Contact forces on a line: energy bounds for ABC with masses 1 : 2 : 3

Particles on a continuous line, at zero total momentum, have H = Σpᵢ²/2mᵢ − Σgᵢⱼ δ(xᵢ − xⱼ), with ħ = 1, masses m_A = 1, m_B = 2 and m_C = 3, and couplings g_AC = 1, g_BC = 2 and g_AB = 1, 2 or 5. Bound the bottom E of the spectrum of ABC, and test its stability.

Bounds given as decimals are rounded outwards (lower ones down, upper ones up), and decimal values of ε down. Percentages come from the printed numbers.

Pairs. If the kinetic energy is shared out as Σaᵢⱼpᵢⱼ², with pᵢⱼ conjugate to xᵢ − xⱼ, each attractive pair contributes at least −g²/4a. With μ the reduced mass, the naive a = 1/(4μ) drops the pairs' overall motion, and Hall and Post's a = (mᵢ + mⱼ)/(2μΣm) does not. Their optimized version also mixes spectators' momenta into each pᵢⱼ (particles are numbered alphabetically). Percentages are gaps to the best upper bound, relative to its size.
For g_AB = 1, the attractive pairs AB, AC and BC get a = (3/8, 1/3, 5/24) and E ≥ −2/3 − 3/4 − 24/5 = −373/60 (69%), or a = (3/8, 4/9, 25/72) and E ≥ −2/3 − 9/16 − 72/25 ≥ −4.110 (11%). With p₁₂ = (p₁ − p₂)/2 − (15/46)p₃, p₁₃ = (p₁ − p₃)/2 − (4/11)p₂ and p₂₃ = (p₂ − p₃)/2 − (1/14)p₁, the shares can be a = (0.3606, 0.3472, 0.3993), rounded down, and E ≥ −3.918 (6.3%).
For g_AB = 2, the attractive pairs AB, AC and BC get a = (3/8, 1/3, 5/24) and E ≥ −8/3 − 3/4 − 24/5 = −493/60 (61%), or a = (3/8, 4/9, 25/72) and E ≥ −8/3 − 9/16 − 72/25 ≥ −6.110 (19%). With p₁₂ = (p₁ − p₂)/2 − (21/80)p₃, p₁₃ = (p₁ − p₃)/2 − (10/41)p₂ and p₂₃ = (p₂ − p₃)/2 + (1/40)p₁, the shares can be a = (0.52195, 0.26119, 0.37009), rounded down, and E ≥ −5.576 (9.0%).
For g_AB = 5, the attractive pairs AB, AC and BC get a = (3/8, 1/3, 5/24) and E ≥ −50/3 − 3/4 − 24/5 = −1333/60 (72%), or a = (3/8, 4/9, 25/72) and E ≥ −50/3 − 9/16 − 72/25 ≥ −20.11 (56%). With p₁₂ = (p₁ − p₂)/2 − (5/26)p₃, p₁₃ = (p₁ − p₃)/2 + (1/20)p₂ and p₂₃ = (p₂ − p₃)/2 + (7/30)p₁, the shares can be a = (0.6935, 0.1737, 0.2984), rounded down, and E ≥ −13.81 (6.8%).

Orderings. Cut space into the orderings of the particles, and split each contact's g into shares y and y′ for the two orderings that meet there. In one ordering, give the particles numbers u that step up by y from left to right. Completing the squares |∂ᵢΨ + 2mᵢuᵢΨ|², with Σmu shifted to 0, absorbs those shares and leaves the energy ε = −2[Σmu² − (Σmu)²/Σm], so E ≥ min ε. One choice is y = g/2. Another is Barta's, 2mᵢuᵢ = −∂ᵢ ln ψ for ψ = exp(−Σκᵢⱼ|xᵢ − xⱼ|) with κ = μg, and then ε is ψ's local energy. Mirror images are counted together.
For g_AB = 1, κ = 2/3 (AB), 3/4 (AC) and 12/5 (BC).
ordering | ε for y = g/2 | 2mu from ψ | its ε
ABC | −53/12 | −17/12, −26/15, 63/20 | −3.409
ACB | −15/4 | −17/12, −33/20, 46/15 | −3.809
BAC | −29/12 | −46/15, −1/12, 63/20 | −4.009
Halving is limited by ABC, where u = (0, 1/2, 3/2) and E ≥ −2[29/4 − (11/2)²/6] = −53/12 (20%). Barta's choice is limited by BAC, and gives E ≥ −4.009 (8.7%).
For g_AB = 2, κ = 4/3 (AB), 3/4 (AC) and 12/5 (BC).
ordering | ε for y = g/2 | 2mu from ψ | its ε
ABC | −20/3 | −25/12, −16/15, 63/20 | −4.109
ACB | −15/4 | −25/12, −33/20, 56/15 | −6.109
BAC | −65/12 | −56/15, 7/12, 63/20 | −5.309
Halving is limited by ABC, where u = (0, 1, 2) and E ≥ −2[14 − 8²/6] = −20/3 (30%). Barta's choice is limited by ACB, and gives E ≥ −6.109 (19%).
For g_AB = 5, κ = 10/3 (AB), 3/4 (AC) and 12/5 (BC).
ordering | ε for y = g/2 | 2mu from ψ | its ε
ABC | −221/12 | −49/12, 14/15, 63/20 | −245/24
ACB | −15/4 | −49/12, −33/20, 86/15 | −17.01
BAC | −269/12 | −86/15, 31/12, 63/20 | −317/24
Halving is limited by BAC, where u = (0, 5/2, 3) and E ≥ −2[133/4 − (23/2)²/6] = −269/12 (73%). Barta's choice is limited by ACB, and gives E ≥ −17.01 (32%).

Best shares. Maximizing min ε, with y + y′ ≥ g at each contact, is a convex problem, whose solution is rounded here. The last column compares its multipliers with the orderings' probabilities in the best one-term trial state shown below, each rounded so that they add up to 1. For g_AB = 1:
ordering | y | ε | probability
ABC | 0.311, 0.986 | −3.692 | 0.385 / 0.402
ACB | 0.45, 1.014 | −3.688 | 0.418 / 0.413
BAC | 0.689, 0.55 | −3.690 | 0.197 / 0.185
So E ≥ −3.692, and with six decimals in y, E ≥ −3.6894 (0.052%, 0.05 s).
For g_AB = 2:
ordering | y | ε | probability
ABC | 0.843, 0.899 | −5.125 | 0.375 / 0.400
ACB | 0.715, 1.101 | −5.135 | 0.389 / 0.367
BAC | 1.157, 0.285 | −5.133 | 0.236 / 0.233
So E ≥ −5.135, and with six decimals in y, E ≥ −5.131 (0.33%, 0.01 s).
For g_AB = 5:
ordering | y | ε | probability
ABC | 2.43, 0.5 | −13.03 | 0.390 / 0.421
ACB | 1.53, 1.5 | −12.97 | 0.304 / 0.263
BAC | 2.57, −0.53 | −13.01 | 0.306 / 0.316
So E ≥ −13.03, and with six decimals in y, E ≥ −12.999 (0.52%, 0.02 s).

Upper bounds. The state exp(−Σ c × gap between neighbours) is continuous if each rate c depends only on the two groups that the gap separates, and an ordering then has weight Π1/c, as does its mirror image.
For g_AB = 1, ψ has c = 17/12 (A|BC), 46/15 (B|AC) and 63/20 (C|AB), and the weighted mean of its unrounded ε gives E ≤ −3.684. A sum of six such terms gives −3.6875 (0.7 s).
For g_AB = 2, ψ has c = 25/12 (A|BC), 56/15 (B|AC) and 63/20 (C|AB), and the weighted mean of its unrounded ε gives E ≤ −5.089. Rates (2.1, 3.6, 3.3) give −5.104, and a sum of six such terms gives −5.114 (0.9 s).
For g_AB = 5, ψ has c = 49/12 (A|BC), 86/15 (B|AC) and 63/20 (C|AB), and the weighted mean of its unrounded ε gives E ≤ −12.80. Rates (4.2, 5.6, 3.5) give −12.877, and a sum of six such terms gives −12.932 (0.7 s).

Result. The same method bounds the fragments, whose energies are the break-up thresholds. For g_AB = 1, −3.6894 ≤ E ≤ −3.6875. The thresholds obey E(BC) ≥ −12/5, E(AC) ≥ −3/8 and E(AB) ≥ −1/3, so ABC is stable by at least 1.2. For g_AB = 2, −5.131 ≤ E ≤ −5.114. The thresholds obey E(BC) ≥ −12/5, E(AB) ≥ −4/3 and E(AC) ≥ −3/8, so ABC is stable by at least 2.7. For g_AB = 5, −12.999 ≤ E ≤ −12.932. The thresholds obey E(AB) ≥ −25/3, E(BC) ≥ −12/5 and E(AC) ≥ −3/8, so ABC is stable by at least 4.5.